Where are the electrons of Lu⁴⁸⁺?

Lu⁴⁸⁺ (vanadium-like lutetium) has 23 electrons and a fixed nucleus, with H = Σᵢ(−½∇ᵢ² − 71/rᵢ) + W (continuum, nonrelativistic, atomic units), where W sums 1/rᵢⱼ over 253 pairs. Let n count the electrons within R of the nucleus. Bound ⟨n⟩ in an exact ground state, of energy E, for R = 0.029, 0.11 and 0.31 bohr.

Bounds are rounded outwards (lower ones down, upper ones up). The gap and percentages come from the printed numbers.

The Hartree–Fock determinant [Ar] 3d⁵ ⁶S gives E ≤ −11928. So for any number t, a lower bound L on H + tn gives, in the ground state, t⟨n⟩ ≥ L − E ≥ L + 11928. Smearing the 23 electrons to Gaussians of width s lowers their repulsion, and their difference from a screening charge (charges q shaped like exp(−r²/a²)) has a positive Coulomb energy. Dropping that square gives Onsager's inequality W ≥ Σᵢu(rᵢ) − D, with u(r) = maxₛ[Σq erf(r/√(a² + s²))/r − 1/(√(2π)s)] and D = ΣΣqq′/√(π(a² + a′²)). That leaves independent electrons, whose lowest levels we add up. At t = 0, (q, a) = (1.9, 0.022), (6.8, 0.064), (14.2, 0.18) gives D ≤ 1754.24 (the unrounded sum of self-energies near 65.5, 288, 447 and cross terms near 215, 168, 570). At a few radii, with one term for each Gaussian and the smeared electron's self-energy last, adding the terms as rounded:

r | best s | u(r) | screened charge 71 − ru
0.01 | 0.015 | 77 + 116 + 89 − 27 = 255 | 68.5
0.02 | 0.017 | 66 + 112 + 88 − 23 = 243 | 66.1
0.05 | 0.026 | 36.6 + 94.4 + 85.9 − 15.3 = 201.6 | 60.9
0.1 | 0.042 | 18.9 + 63.6 + 78.9 − 9.5 = 151.9 | 55.8
0.2 | 0.076 | 9.5 + 33.8 + 60.5 − 5.2 = 98.6 | 51.3
0.5 | 0.22 | 3.79 + 13.57 + 28.03 − 1.81 = 43.58 | 49.2

Lower bounds on the filled levels of −½∇² − 71/r + u are 1s² −2280.26, 2s² −462.48, 2p⁶ −449.41, 3s² −174.46, 3p⁶ −168.80, 3d⁵ −158.75, so E ≥ −10337.41 − 1754.24 ≥ −12092. That gap, 164 or 1.4% of the upper bound's size, gets divided by t, so t can't be small, while a large t distorts the atom.

The term tn is a barrier of radius R for t > 0, which bounds the count from below, and a well for t < 0, which bounds it from above. The screening is refitted each time. The table has the best t tried from a round series, and, if that gives information, a smaller and a larger one.

R | t | L | count
0.029 | 500 | −11123 | ≥ 1.6
0.029 | 1000 | −10251 | ≥ 1.6
0.029 | 2000 | −8899 | ≥ 1.5
0.029 | −300 | −12724 | ≤ 2.7
0.029 | −700 | −13631 | ≤ 2.5
0.029 | −1500 | −15744 | ≤ 2.6
0.11 | 100 | −11115 | ≥ 8.1
0.11 | 200 | −10216 | ≥ 8.5
0.11 | 500 | −8449 | ≥ 6.9
0.11 | −70 | −12825 | ≤ 12.9
0.11 | −150 | −13766 | ≤ 12.3
0.11 | −300 | −15853 | ≤ 13.1
0.31 | 30 | −11439 | ≥ 16.3
0.31 | 70 | −10617 | ≥ 18.7
0.31 | 150 | −9406 | ≥ 16.8
0.31 | −1000 | −34945 | ≤ 23.1 (no information)

For the barrier of height 1000 and radius 0.029, (q, a) = (1.6, 0.024), (7.4, 0.07), (14, 0.19) gives D ≤ 1656.04 and, per electron, the lower bounds 1s² −1585.35, 2p⁶ −419.44, 2s² −408.94, 3s² −162.16, 3p⁶ −160.70, 3d⁵ −160.09, so H + tn ≥ −8594.19 − 1656.04 ≥ −10251. Hence ⟨n⟩ ≥ (−10251 + 11928)/1000 ≥ 1.6.

For the well of depth 700 and radius 0.029, (q, a) = (2.2, 0.021), (6.3, 0.059), (14.3, 0.17) gives D ≤ 1862.09 and, per electron, the lower bounds 1s² −2826.20, 2p⁶ −487.68, 2s² −487.09, 3s² −179.92, 3p⁶ −178.25, 3d⁵ −157.28, so H + tn ≥ −11768.40 − 1862.09 ≥ −13631. Hence ⟨n⟩ ≤ (−13631 + 11928)/(−700) ≤ 2.5.

Taking the best rows, and that the count lies between 0 and 23:

R | subshells with ⟨r⟩ < R | determinant's count | certified count | enclosed charge 71 − ⟨n⟩
0.029 | 1s | 2.0 | 1.6 to 2.5 | 68.5 to 69.4
0.11 | 1s 2s 2p | 10.1 | 8.5 to 12.3 | 58.7 to 62.5
0.31 | 1s 2s 2p 3s 3p 3d | 21.9 | 18.7 to 23.0 | 48.0 to 52.3

The intervals span 45%, 38% and 20% of the determinant's counts. On average at most 4.3 electrons lie beyond 0.31 bohr.